The saturation field of a spin-(1, ½) Heisenberg strip with two sites and two triangles per cell

Each cell n ∈ ℤ has spins aₙ and bₙ of lengths 1 and ½ (ħ = 1), and

H = H₀ − h Sᶻ_total, with H₀ = Σₙ [aₙ·bₙ + bₙ·aₙ₊₁ + aₙ·aₙ₊₁ + aₙ·aₙ₊₂].

Bracket h_sat, the least h at which the polarized state is a ground state.

Upper bounds are rounded up.

The polarized state has ⟨H₀⟩ = 2 × 1/2 + 2 × 1 = 3 per cell. A magnon (one spin lowered by a step) of momentum k costs an eigenvalue of h + T, where the Hermitian matrix T has

T_aa = −5 + 2 cos k + 2 cos 2k, T_bb = −2, T_ab = 0.5√2 (1 + e^(−ik)).

With u = cos k, det(h + T) = h² + 4u²h + 2uh − 9h − 8u² − 5u + 13. This is h(h − 3) at k = 0 and (h − 5)(h − 2) at k = π. Over all k, the largest root in h occurs at k ≈ 0.573π. Below it a magnon lowers the energy, so h_sat ≥ h₁ ≈ 7.39126.

For each spin let ν = s − Sᶻ and β = S⁺/√(2s). Then, summing the quadratic form over sites, H = const + β†(h + T)β + V, with

V = Σₙ [ν(aₙ)ν(bₙ) + ν(bₙ)ν(aₙ₊₁) + ν(aₙ)ν(aₙ₊₁) + ν(aₙ)ν(aₙ₊₂) + (h − 5) ν(aₙ)(ν(aₙ) − 1)/2].

Every part is nonnegative at h₁, so h_sat = h₁ exactly.

For comparison, H is the sum of the translates of

K = (1/2) (a₁·b₁ + a₂·b₂ + b₁·a₂ + b₂·a₃ + a₁·a₂ + a₂·a₃) + a₁·a₃ − h[(1/3) (aᶻ₁ + aᶻ₂ + aᶻ₃) + (1/2) (bᶻ₁ + bᶻ₂)],

whose polarized state lies below all its states with 1, 2, 3 and 4 magnons beyond h ≈ 8.368, 6.865, 5.322 and 4.351 respectively (no larger number needs more than the highest of these), so h_sat ≤ 8.368. Adding to K the best terms that cancel between translates gives 7.39127.

With coupling g on aₙ·aₙ₊₂, the cluster a₁…b₃ confirms each h₁ as h_sat to 0.00001:

g | h₁ | reached at
−1 | 5 | k = π
0.25 | 5.0273 | k ≈ 0.814π
0.5 | 5.6465 | k ≈ 0.642π
1.5 | 9.2819 | k ≈ 0.550π
2 | 11.2203 | k ≈ 0.538π
3 | 15.1531 | k ≈ 0.526π